Freezing one spin at a time: a lower bound for a seven-site cluster with eight bonds in the Hubbard model

The seven sites have one orbital each, and the eight bonds are 1–2–3–4, 5–6–7, 1–3, 3–5 and 5–7. The Hamiltonian is H = −t Σ hᵢⱼ + U Σ nᵢ↑nᵢ↓, where hᵢⱼ = Σσ (c†ᵢσ cⱼσ + h.c.) hops along a bond. Here t = 1 and U = 6, so energies are in units of t.

We bound E₀, the lowest energy of this finite lattice model with six electrons, from below using only 7×7 matrices.

Bounds are rounded outwards (lower ones down, upper ones up), unless marked “about”. Gaps and percentages come from the printed numbers.

The one-electron levels are −2.527, −1.786, −0.331, 0.682, 1 (twice) and 1.962, so six free electrons close a shell below a gap of 1.013. Minimizing the one-body part and the interaction separately gives about −9.29. From above, the best determinant found, which breaks spin symmetry with |n↑ − n↓| up to 0.92, gives −3.628 and a Lanczos vector of spin 0 over 1225 determinants gives E₀ ≤ −4.949, a correlation energy of 1.321.

Every multiplet has a state with three electrons of each spin. Write H = H↑ + H↓, where H↑ has the up spins' one-body terms and half of the interaction. The down electrons don't move in H↑ (a Falicov–Kimball model), so its minimum is found by freezing them on three sites, raising those by 3, and filling the lowest three levels. H↓ has the same minimum. There are 35 patterns, in 18 symmetry classes, and all were bounded in interval arithmetic in <0.01 s. These are the lowest eight and the highest two. A bond is cut if just one of its ends holds a frozen electron.

frozen on | equivalent patterns | bonds cut | moving electrons there | energy ≥
{1, 6, 7} | 2 | 4 | 0.28 | −2.7904
{1, 5, 6} | 4 | 5 | 0.32 | −2.7029
{1, 4, 6} | 4 | 5 | 0.23 | −2.6702
{3, 6, 7} | 1 | 6 | 0.35 | −2.5856
{1, 2, 6} | 2 | 4 | 0.28 | −2.5549
{1, 3, 6} | 4 | 6 | 0.36 | −2.5522
{1, 3, 5} | 2 | 5 | 0.37 | −2.4820
{3, 5, 6} | 2 | 5 | 0.38 | −2.4780
{5, 6, 7} | 1 | 1 | 0.69 | −1.8194
{1, 2, 3} | 1 | 2 | 0.39 | −1.8040

With {1, 6, 7} frozen, the filled levels are −2.074, −0.607 and −0.109, and the next is 1.485. Before rounding, the filled levels add up to the table's first energy, so E₀ ≥ 2×(−2.7904) = −5.5808. That closes 85% of the distance from −9.29 to the upper bound and leaves 48% of the correlation energy.

Nothing yet makes the frozen and the moving electrons share one density, as the two spins do at Sᶻ = 0 in any multiplet. Adding Σ wᵢ(nᵢ↑ − nᵢ↓) to H↑ and subtracting it from H↓ leaves H unchanged, and keeps the halves mirror images. A moving electron now pays wᵢ and a frozen one −wᵢ. The table gives mean densities per spin and site for the pattern above, each rounded on its own, and tuned values of w, with w₁ = 0.

equivalent sites | frozen | moving | trial state | w
1, 2 | 1/2 | 0.40 | 0.46 | 0
3 | 0 | 0.48 | 0.43 | 0.17
4 | 0 | 0.80 | 0.47 | 0.08
5 | 0 | 0.74 | 0.38 | 0.05
6, 7 | 1 | 0.09 | 0.40 | −0.01

lowest patterns now | bonds cut | filled levels' sum ≥ | Σw over the pattern | energy ≥
{1, 4, 6} | 5 | −2.5356 | 0.07 | −2.6056
{1, 3, 5} | 5 | −2.3845 | 0.22 | −2.6045
{1, 5, 6} | 5 | −2.5624 | 0.04 | −2.6024
{3, 6, 7} | 6 | −2.4464 | 0.15 | −2.5964
{1, 3, 6} | 6 | −2.4323 | 0.16 | −2.5923
{1, 6, 7} | 4 | −2.6114 | −0.02 | −2.5914

So E₀ ≥ 2×(−2.6056) = −5.2112, and the gap shrinks by 58%, to 20% of the correlation energy. For other U and electron numbers N the same steps give:

U | N | a lowest pattern at w = 0 | bonds cut | E₀ ≥ | with tuned w | E₀ ≤ (determinant)
−4 | 6 | {1, 4, 5} | 6 | −16.914 | −16.725 | −15.436
0.5 | 6 | {5, 6, 7} | 1 | −8.775 | −8.649 | −8.607
2 | 6 | {1, 6, 7} | 4 | −7.480 | −7.162 | −6.605
4 | 6 | {1, 6, 7} | 4 | −6.308 | −5.954 | −4.606
8 | 6 | {1, 6, 7} | 4 | −5.124 | −4.730 | −3.119
16 | 6 | {1, 6, 7} | 4 | −4.334 | −3.857 | −2.436
6 | 2 | {4} | 1 | −4.926 | −4.621 | −4.384
6 | 4 | {1, 4} | 3 | −7.460 | −6.614 | −5.247
6 | 8 | {3, 5, 6, 7} | 3 | 0.355 | 0.775 | 2.609
6 | 10 | {1, 2, 3, 4, 5} | 2 | 12.244 | 12.787 | 13.229
6 | 12 | {1, 2, 3, 4, 5, 6} | 2 | 26.134 | 26.801 | 27.038